Magnetization steps of spins 1 on a centred cube

All 9 sites have spin s = 1. H = Σ J Sᵢ·Sⱼ over 20 bonds:
J = 2 on 1–9, 2–9, 3–9, 4–9, 5–9, 6–9, 7–9, 8–9
J = 1 on 1–2, 1–4, 1–6, 2–3, 2–7, 3–4, 3–8, 4–5, 5–6, 5–8, 6–7, 7–8
Bound the lowest energy E(S) of each total spin. With M the total Sᶻ, which M are provably the ground state's in H − hM?

Bounds on E(S) are rounded outwards (lower ones down, upper ones up). Gaps, steps and percentages come from the printed numbers.

The polarized state has E(9) = 12×1 + 8×2 = 28. A magnon Σ uᵢS⁻ᵢ lowers this by ε if εuᵢ = Σⱼ J sⱼ(uᵢ − uⱼ). Here Σⱼ J sⱼ is 5 on {1…8} and 16 on {9}, which leads to ε(ε − 4)³(ε − 6)³(ε − 8)(ε − 18) = 0. The largest ε is 18. With each spin split into 2s spins 1/2, magnons are bosons whose hard cores and SᶻSᶻ repulsion (J > 0) only raise the energy, so E(9 − k) ≥ 28 − 18k, and ε is the saturation field. A mode with this ε has u = 1 on {1…8} and −8 on {9}.

For S = 7, split H − 16M into solvable pieces and their symmetry images, whose minima add up to a lower bound. S(A) sums the spins on the sites A, and a ⊗ b → c gives the sizes of two spins and of their sum. M′ is a piece's own M:
  (2/15) S₉·S(1,2,3,5,6) − (2/3)M′ is least at 1 ⊗ 5 → 4: (2/15)×(−6) − (2/3)×4 = −52/15 [24 images]
  (1/2) S(1,3)·S(2,4) − 2M′ is least at 2 ⊗ 2 → 3: (1/2)×0 − 2×3 = −6 [6 images]
Bonds in several pieces get their full J: 2×1/2 = 1 on 1–2; 15×2/15 = 2 on 1–9 (and bonds equivalent by symmetry). The pieces' fields total 3×2 + 15×2/3 = 16 on 1…8; 24×2/3 = 16 on 9. The sum is −24×52/15 − 6×6 = −596/5, so at M = S, E(S) ≥ −596/5 + 16S.

A moment bound minimizes ⟨H⟩ requiring only ⟨O†O⟩ ≥ 0 for spin polynomials O of a given degree (at degree 3, scalars and vectors on connected sites), and that S² acts as S(S+1) in the moments used. From degree 2 it also uses two facts about a sector's lowest state: ⟨[H, Sᵢ·Sⱼ×Sₖ]⟩ = 0, and ⟨[O, [H, O]]⟩ ≥ 0 for O = Σ c Sᵢ·Sⱼ. At S = 7 the sizes are 4 (<0.1 s), 38 (<0.1 s) and 205 (0.4 s) moments. Certified bounds on E(S), with the pieces retuned for each S:
S | multiplets | magnons ≥ | pieces ≥ | degree 1 ≥ | degree 2 ≥ | degree 3 ≥ | trial ≤
8 | 8 | 10.000 | 9.052 | −15.251 | 9.999 | 9.999 | 10.000
7 | 36 | −8.000 | −7.200 | −19.479 | −6.001 | −6.001 | −5.999
6 | 111 | −26.000 | −14.250 | −22.957 | −10.122 | −10.001 | −9.999
5 | 258 | −44.000 | −19.000 | −25.683 | −13.483 | −13.335 | −13.328
4 | 468 | −62.000 | −23.000 | −27.656 | −16.087 | −15.946 | −15.931
3 | 672 | −80.000 | −27.000 | −28.874 | −17.929 | −17.814 | −17.794
2 | 750 | −98.000 | −28.334 | −29.331 | −19.005 | −18.918 | −18.899
1 | 603 | −116.000 | −29.334 | −29.001 | −19.313 | −19.248 | −19.235
0 | 232 | −134.000 | −29.334 | −27.251 | −18.851 | −18.800 | −18.796

Relative to the spectrum's width, about 28 + 19.235 = 47.235, the worst gaps to the trial energies are 244% for magnons (at S = 0), 22% for pieces (at S = 0), 53% for degree 1 (at S = 8), 0.33% for degree 2 (at S = 4) and 0.042% for degree 3 (at S = 3).

M = S is lowest wherever its trial energy − hS is below the lower bound − hS′ of every other spin S′. That proves these steps below saturation:
  M = 1 between h = 0 and −18.918 + 19.235 = 0.317
  M = 2 between h = −18.899 + 19.248 = 0.349 and −17.814 + 18.899 = 1.085
  M = 3 between h = −17.794 + 18.918 = 1.124 and −15.946 + 17.794 = 1.848
  M = 4 between h = −15.931 + 17.814 = 1.883 and −13.335 + 15.931 = 2.596
  M = 5 between h = −13.328 + 15.946 = 2.618 and −10.001 + 13.328 = 3.327
  M = 6 between h = −9.999 + 13.335 = 3.336 and −6.001 + 9.999 = 3.998
  M = 7 between h = −5.999 + 10.001 = 4.002 and 10 + 5.999 = 15.999
  M = 8 between h = 10 + 6.001 = 16.001 and 28 − 10 = 18
The widest of these, at 7/9 of the full M, spans 67% of the saturation field. With the upper and lower bounds swapped, the same test shows that S = 0 is never lowest at any h ≥ 0.